Truncating the repulsion without losing the lower bound

Example 1: triazene, in 6-31G

Triazene (H₃N₃, SMILES NN=N, with its heavy atoms numbered from the left). Its nuclei are fixed at these points, in Å:
N1 0.145 −1.034 0
N2 −0.499 0.114 0
N3 0.083 1.182 0
H4 1.166 −1.084 0
H5 −0.397 −1.881 0
H6 1.125 1.134 0
We keep 18 electrons in 30 localized RHF/6-31G orbitals, and freeze 6 core electrons. Filled in Hartree–Fock: 1 = pz(N1), 2 = σ(N1–N2), 3 = σ(N1–H4), 4 = σ(N1–H5), 5 = sp(N2), 6 = σ(N2–N3), 7 = πz(N2–N3), 8 = sp(N3), 9 = σ(N3–H6). Empty: 10 = σ*(N1–N2), 11 = σ*(N1–H4), 12 = σ*(N1–H5), 13 = σ*(N2–N3), 14 = πz*(N2–N3), 15 = σ*(N3–H6). Outer (empty, and beyond the valence shells): 16–19 = s, px, py, pz on N1; 20–23 = s, px, py, pz on N2; 24–27 = s, px, py, pz on N3; 28 = s on H4; 29 = s on H5; 30 = s on H6.

H is the Hamiltonian in these orbitals, defined by its integrals rounded to doubles, and E₀ is its lowest singlet energy, in this finite basis and not the continuum. Energies are in millihartree, measured from the Hartree–Fock energy, rounded to −164.90979 hartree. Hartree–Fock means the solution that our iterations reach, which need not be the lowest. Bounds are proved, rounding errors included, and other numbers are only computed. The bounds are rounded outwards, and the windows between them come from the printed numbers. A solve can stop short of its optimum, usually by under 0.1 millihartree, so two solves of the same program can differ slightly.

A lower bound comes from a semidefinite program that writes H minus the bound as a sum of squares, plus terms that vanish at this electron number and spin. The P, Q and G conditions supply the squares O†O in which O is a sum of terms a_p a_q (P), of terms a†_p a†_q (Q), or of terms a†_p a_q and a constant (G). The T2′ condition supplies (C + u)†(C + u) + (C + v)(C + v)†, whose three-body parts cancel. Here C is a sum of cubic terms a†_p a_q a_r, and u and v are sums of single annihilators. We use the doublet part of T2′, in which C has spin ½ and is a sum of terms E_pq a_r, where E_pq = a†_p↑ a_q↑ + a†_p↓ a_q↓. The dual program minimizes the energy over one- and two-electron density matrices that give the vanishing terms a zero mean and no allowed square a negative one. No real state need have these relaxed density matrices.

An upper bound comes from a trial state, for which we try two or more choices of orbitals and starting point, suggested by a rough solve with T2′, and keep the most promising. Apart from the bound, we compute the state's second-order perturbation correction, from a random sample of its terms if there are too many to sum.

A selected-CI trial state of about 2 million determinants in localized orbitals gives E₀ ≤ −359.1, and second-order perturbation theory would lower its energy by 4.4. P, Q and G give E₀ ≥ −478.3, so the window between the bounds is 119.2 wide. Adding T2′ gives E₀ ≥ −367.3, a window of 8.2.

Large calculations often approximate the integrals by a few factors, but simply dropping the rest could move the energy either way. Here is a truncation that can only lower it. As a matrix on the 30·31/2 = 465 pairs of orbitals, (pq|rs) is positive semidefinite, so it is a sum of products L_pq L_rs, with symmetric factors L. Let L̂ = Σ L_pq a†_p a_q, summed over spin. Each factor contributes ½L̂² to H, less a one-electron term that cancels the self-repulsion. We keep every one-electron term. But for all except the first k factors we replace ½L̂² by its tangent ℓL̂ − ½ℓ², which lowers H by the square ½(L̂ − ℓ)². We then bound what is left with P, Q, G and T2′.

With ℓ equal to the trial state's mean of L̂, the loss is, to first order, half the sum of the dropped factors' variances, unless the truncation brings another state down. Any orthogonal mixing of the factors gives the same integrals, so we compare four ways to choose them. For each we show some factors, with their largest elements L_pq in √hartree, and then truncate further and further.

Eigenvectors. Diagonalize the matrix (pq|rs) on ordered pairs, and take the largest eigenvalues first.
factor | largest elements | Σ L_pq² | variance in the trial state
1 | 0.74 at 10,10: σ*(N1–N2), σ*(N1–N2); 0.74 at 6,6; 0.73 at 2,2 | 11000 | 120
2 | 0.48 at 4,4: σ(N1–H5), σ(N1–H5); −0.46 at 8,8; 0.43 at 12,12 | 3700 | 400
3 | 0.47 at 5,5: sp(N2), sp(N2); 0.31 at 14,7; 0.30 at 13,6 | 2400 | 490
5 | 0.45 at 29,29: outer s(H5), outer s(H5); 0.33 at 12,12; 0.30 at 4,4 | 1200 | 290
20 | 0.10 at 22,21: outer py(N2), outer px(N2); −0.09 at 2,2; −0.09 at 10,10 | 240 | 92
31 | 0.10 at 14,7: πz*(N2–N3), πz(N2–N3); 0.07 at 26,26; 0.07 at 23,23 | 140 | 60
56 | 0.07 at 23,23: outer pz(N2), outer pz(N2); −0.05 at 26,26; −0.05 at 27,27 | 41 | 10
Keeping the first k:
k | largest error in an integral | half the dropped variance in Hartree–Fock | in the trial state | E₀ ≥ | loss
212 | 0.0022 | 0.079 | 0.078 | −367.4 | 0.1
145 | 0.35 | 2.5 | 2.5 | −369.8 | 2.5
86 | 2.3 | 43 | 44 | −411.2 | 43.9
65 | 6.8 | 89 | 90 | −457.9 | 90.6
47 | 14 | 240 | 240 | −606.7 | 239.4
31 | 26 | 630 | 630 | −1008.5 | 641.2

Pivoted Cholesky. Each factor removes the largest remaining diagonal element (pq|pq).
factor | largest elements | Σ L_pq² | variance in the trial state
1 | 0.93 at 6,6: σ(N2–N3), σ(N2–N3); 0.84 at 13,13; 0.64 at 7,7 | 7300 | 220
2 | 0.84 at 4,4: σ(N1–H5), σ(N1–H5); 0.73 at 12,12; 0.55 at 1,1 | 4300 | 230
3 | 0.69 at 9,9: σ(N3–H6), σ(N3–H6); 0.59 at 15,15; 0.50 at 30,30 | 2200 | 220
5 | 0.66 at 5,5: sp(N2), sp(N2); 0.36 at 21,21; 0.31 at 22,22 | 1500 | 210
37 | 0.16 at 15,15: σ*(N3–H6), σ*(N3–H6); −0.07 at 24,9; −0.06 at 25,9 | 77 | 34
45 | 0.15 at 26,25: outer py(N3), outer px(N3); 0.07 at 9,8; 0.07 at 13,9 | 130 | 35
47 | 0.14 at 17,17: outer px(N1), outer px(N1); −0.06 at 17,4; −0.06 at 17,16 | 88 | 29
Keeping the first k:
k | largest error in an integral | half the dropped variance in Hartree–Fock | in the trial state | E₀ ≥ | loss
212 | 0.0094 | 0.33 | 0.32 | −367.6 | 0.3
145 | 0.35 | 7.4 | 7.4 | −374.7 | 7.4
86 | 4.5 | 130 | 130 | −499.5 | 132.2
65 | 11 | 320 | 320 | −687.0 | 319.7
47 | 21 | 710 | 690 | −1070.4 | 703.1

Fluctuations in Hartree–Fock. Mix the factors so that their covariance matrix in Hartree–Fock is diagonal, and take the largest variance first. To break ties, we first add 10⁻⁴ times their overlap matrix Σ L_pq L′_pq.
factor | largest elements | Σ L_pq² | variance in the trial state
1 | 0.39 at 13,6: σ*(N2–N3), σ(N2–N3); −0.37 at 8,8; 0.36 at 14,7 | 2300 | 600
2 | 0.41 at 1,1: pz(N1), pz(N1); 0.37 at 4,4; 0.36 at 19,19 | 2400 | 590
3 | 0.59 at 13,13: σ*(N2–N3), σ*(N2–N3); 0.56 at 6,6; 0.46 at 14,14 | 3400 | 490
5 | 0.40 at 30,30: outer s(H6), outer s(H6); 0.38 at 15,15; 0.38 at 9,9 | 1000 | 260
21 | 0.10 at 22,5: outer py(N2), sp(N2); 0.09 at 18,18; −0.08 at 22,21 | 220 | 93
27 | 0.12 at 1,1: pz(N1), pz(N1); 0.08 at 19,19; −0.07 at 7,7 | 140 | 59
52 | 0.11 at 14,14: πz*(N2–N3), πz*(N2–N3); 0.10 at 1,1; 0.10 at 7,7 | 100 | 16
Keeping the first k:
k | largest error in an integral | half the dropped variance in Hartree–Fock | in the trial state | E₀ ≥ | loss
212 | 0.14 | under 0.001 | 0.051 | −367.4 | 0.1
145 | 11 | 0.031 | 1.2 | −368.6 | 1.3
86 | 190 | 4.2 | 9.2 | −377.1 | 9.8
65 | 270 | 24 | 32 | −400.9 | 33.6
47 | 310 | 120 | 130 | −498.9 | 131.6
31 | 390 | 410 | 430 | −813.0 | 445.7

Fluctuations in the trial state. Do the same with their covariance in the trial state.
factor | largest elements | Σ L_pq² | variance in the trial state
1 | 0.35 at 13,6: σ*(N2–N3), σ(N2–N3); 0.34 at 5,5; 0.30 at 14,7 | 1900 | 610
2 | 0.40 at 1,1: pz(N1), pz(N1); 0.36 at 10,10; 0.35 at 2,2 | 2600 | 580
3 | 0.59 at 13,13: σ*(N2–N3), σ*(N2–N3); 0.56 at 6,6; 0.46 at 14,14 | 3300 | 490
5 | 0.42 at 30,30: outer s(H6), outer s(H6); 0.41 at 15,15; 0.40 at 9,9 | 1100 | 260
8 | 0.18 at 23,20: outer pz(N2), outer s(N2); 0.15 at 14,5; 0.14 at 14,6 | 400 | 170
15 | 0.22 at 6,6: σ(N2–N3), σ(N2–N3); 0.18 at 9,9; 0.15 at 13,13 | 490 | 140
54 | 0.12 at 6,6: σ(N2–N3), σ(N2–N3); −0.10 at 2,2; 0.08 at 26,26 | 110 | 12
Keeping the first k:
k | largest error in an integral | half the dropped variance in Hartree–Fock | in the trial state | E₀ ≥ | loss
212 | 0.051 | 0.0043 | 0.011 | −367.3 | within rounding
145 | 2.3 | 0.16 | 0.35 | −367.7 | 0.4
86 | 220 | 4.8 | 8.0 | −375.7 | 8.4
65 | 260 | 24 | 32 | −400.2 | 32.9
47 | 300 | 120 | 130 | −498.0 | 130.7
31 | 380 | 410 | 420 | −807.7 | 440.4

The point ℓ can matter too. Any other choice adds ½ Σ (⟨L̂⟩ − ℓ)² to the first-order loss. Keeping 145 eigenvectors:
ℓ for each factor | that addition, in the trial state | E₀ ≥ | loss
its mean in the trial state | 0 | −369.8 | 2.5
its mean in Hartree–Fock | 0.0012 | −369.8 | 2.5
0 | 0.10 | −369.9 | 2.6

Among these tries, the fewest factors that still beat P, Q and G on the whole H are 65 for eigenvectors, 65 for Hartree–Fock fluctuations, 65 for trial-state fluctuations and 145 for Cholesky factors.

Example 2: trans-diazene with its H1–N2–N3–H4 dihedral at 115°, in 6-31G

The definitions and methods carry over from above, with every symbol now referring to this example.

trans-diazene (H₂N₂, SMILES [H]/N=N/[H], with its heavy atoms numbered from the left), turned about its N2–N3 bond so that the dihedral H1–N2–N3–H4 is 115° (from 180°). Its nuclei are fixed at these points, in Å:
H1 0.507 −1.161 0.459
N2 −0.18 −0.59 −0.066
N3 0.18 0.59 −0.066
H4 −0.507 1.161 0.459
We keep 12 electrons in 20 localized RHF/6-31G orbitals, and freeze 4 core electrons. Filled in Hartree–Fock: 1 = σ(H1–N2), 2 = sp(N2), 3 = σ(N2–N3), 4 = π(N2–N3), 5 = sp(N3), 6 = σ(N3–H4). Empty: 7 = σ*(H1–N2), 8 = σ*(N2–N3), 9 = π*(N2–N3), 10 = σ*(N3–H4). Outer (empty, and beyond the valence shells): 11 = s on H1; 12–15 = s, px, py, pz on N2; 16–19 = s, px, py, pz on N3; 20 = s on H4.

Energies are in millihartree, measured from the Hartree–Fock energy, rounded to −109.85396 hartree.

A selected-CI trial state of about 500,000 determinants in localized orbitals gives E₀ ≤ −253.4, and second-order perturbation theory would lower its energy by 1.3. P, Q and G give E₀ ≥ −326.0, so the window between the bounds is 72.6 wide. Adding T2′ gives E₀ ≥ −257.0, a window of 3.6.

Eigenvectors.
factor | largest elements | Σ L_pq² | variance in the trial state
1 | 0.81 at 3,3: σ(N2–N3), σ(N2–N3); 0.81 at 8,8; 0.73 at 9,9 | 8200 | 140
2 | 0.41 at 6,6: σ(N3–H4), σ(N3–H4); −0.41 at 1,1; 0.40 at 5,5 | 2600 | 460
3 | 0.34 at 11,11: outer s(H1), outer s(H1); 0.34 at 20,20; −0.25 at 3,3 | 1200 | 350
5 | 0.14 at 19,16: outer pz(N3), outer s(N3); 0.14 at 15,12; 0.13 at 4,3 | 700 | 180
13 | 0.09 at 12,2: outer s(N2), sp(N2); −0.09 at 16,5; −0.09 at 11,7 | 230 | 110
21 | 0.09 at 9,9: π*(N2–N3), π*(N2–N3); 0.08 at 4,4; −0.07 at 4,3 | 140 | 32
36 | 0.06 at 18,18: outer py(N3), outer py(N3); 0.06 at 14,14; −0.04 at 2,2 | 46 | 11
Keeping the first k:
k | largest error in an integral | half the dropped variance in Hartree–Fock | in the trial state | E₀ ≥ | loss
122 | 0.0051 | 0.11 | 0.11 | −257.1 | 0.1
82 | 0.92 | 4.1 | 4.2 | −261.2 | 4.2
65 | 1.6 | 16 | 16 | −273.0 | 16.0
41 | 9.3 | 61 | 62 | −319.1 | 62.1
33 | 13 | 130 | 130 | −384.3 | 127.3
19 | 31 | 450 | 440 | −709.2 | 452.2

Pivoted Cholesky.
factor | largest elements | Σ L_pq² | variance in the trial state
1 | 0.93 at 3,3: σ(N2–N3), σ(N2–N3); 0.83 at 8,8; 0.65 at 9,9 | 6500 | 200
2 | 0.69 at 1,1: σ(H1–N2), σ(H1–N2); 0.59 at 7,7; 0.48 at 11,11 | 2000 | 190
3 | 0.69 at 6,6: σ(N3–H4), σ(N3–H4); 0.59 at 10,10; 0.48 at 20,20 | 2000 | 190
5 | 0.60 at 5,5: sp(N3), sp(N3); 0.28 at 17,17; 0.23 at 16,16 | 1000 | 140
8 | 0.32 at 18,18: outer py(N3), outer py(N3); 0.11 at 19,19; 0.10 at 17,5 | 300 | 88
12 | 0.26 at 15,12: outer pz(N2), outer s(N2); 0.16 at 9,2; 0.14 at 4,2 | 440 | 110
29 | 0.14 at 8,5: σ*(N2–N3), sp(N3); −0.11 at 5,3; 0.08 at 10,5 | 160 | 73
Keeping the first k:
k | largest error in an integral | half the dropped variance in Hartree–Fock | in the trial state | E₀ ≥ | loss
122 | 0.022 | 0.50 | 0.49 | −257.5 | 0.5
82 | 0.94 | 15 | 15 | −271.6 | 14.6
65 | 3.1 | 42 | 42 | −299.2 | 42.2
41 | 11 | 260 | 250 | −508.4 | 251.4
33 | 18 | 380 | 360 | −623.6 | 366.6
19 | 36 | 830 | 770 | −1045.7 | 788.7

Fluctuations in Hartree–Fock.
factor | largest elements | Σ L_pq² | variance in the trial state
1 | 0.39 at 8,3: σ*(N2–N3), σ(N2–N3); 0.37 at 9,4; −0.36 at 5,5 | 2200 | 580
2 | 0.58 at 8,8: σ*(N2–N3), σ*(N2–N3); 0.55 at 3,3; 0.46 at 9,9 | 2900 | 490
3 | 0.34 at 11,11: outer s(H1), outer s(H1); −0.34 at 20,20; 0.31 at 7,7 | 1100 | 270
5 | 0.13 at 9,3: π*(N2–N3), σ(N2–N3); 0.12 at 8,4; 0.10 at 15,12 | 400 | 170
7 | 0.12 at 14,14: outer py(N2), outer py(N2); −0.12 at 18,18; −0.12 at 16,5 | 280 | 150
14 | 0.14 at 4,4: π(N2–N3), π(N2–N3); 0.12 at 1,1; 0.12 at 6,6 | 330 | 83
36 | 0.16 at 9,9: π*(N2–N3), π*(N2–N3); 0.14 at 4,4; 0.11 at 15,15 | 110 | 11
Keeping the first k:
k | largest error in an integral | half the dropped variance in Hartree–Fock | in the trial state | E₀ ≥ | loss
122 | 0.060 | under 0.001 | 0.036 | −257.0 | within rounding
82 | 13 | 0.0045 | 1.6 | −258.8 | 1.8
65 | 23 | 0.35 | 3.4 | −260.8 | 3.8
41 | 310 | 14 | 21 | −280.4 | 23.4
33 | 340 | 46 | 57 | −353.1 | 96.1
19 | 420 | 280 | 300 | −677.9 | 420.9

Fluctuations in the trial state.
factor | largest elements | Σ L_pq² | variance in the trial state
1 | 0.39 at 8,3: σ*(N2–N3), σ(N2–N3); 0.35 at 9,4; 0.34 at 2,2 | 2100 | 590
2 | 0.58 at 8,8: σ*(N2–N3), σ*(N2–N3); 0.55 at 3,3; 0.45 at 9,9 | 2900 | 490
3 | 0.33 at 11,11: outer s(H1), outer s(H1); −0.33 at 20,20; 0.31 at 7,7 | 1100 | 270
5 | 0.14 at 9,3: π*(N2–N3), σ(N2–N3); 0.13 at 8,4; 0.10 at 15,12 | 380 | 180
8 | 0.27 at 3,3: σ(N2–N3), σ(N2–N3); 0.16 at 8,8; 0.12 at 8,2 | 450 | 160
10 | 0.19 at 3,3: σ(N2–N3), σ(N2–N3); 0.13 at 6,6; 0.13 at 1,1 | 390 | 130
37 | 0.08 at 6,6: σ(N3–H4), σ(N3–H4); −0.08 at 1,1; −0.05 at 5,5 | 49 | 8.2
Keeping the first k:
k | largest error in an integral | half the dropped variance in Hartree–Fock | in the trial state | E₀ ≥ | loss
122 | 0.086 | 0.0030 | 0.012 | −257.0 | within rounding
82 | 6.4 | 0.20 | 0.50 | −257.5 | 0.5
65 | 38 | 0.90 | 2.1 | −259.2 | 2.2
41 | 300 | 15 | 21 | −278.9 | 21.9
33 | 320 | 47 | 56 | −318.4 | 61.4
19 | 410 | 280 | 290 | −669.1 | 412.1

The point ℓ can matter too. Keeping 82 eigenvectors:
ℓ for each factor | that addition, in the trial state | E₀ ≥ | loss
its mean in the trial state | 0 | −261.2 | 4.2
its mean in Hartree–Fock | 0.010 | −261.2 | 4.2
0 | 0.58 | −261.7 | 4.7

Among these tries, the fewest factors that still beat P, Q and G on the whole H are 33 for trial-state fluctuations, 41 for eigenvectors, 41 for Hartree–Fock fluctuations and 65 for Cholesky factors.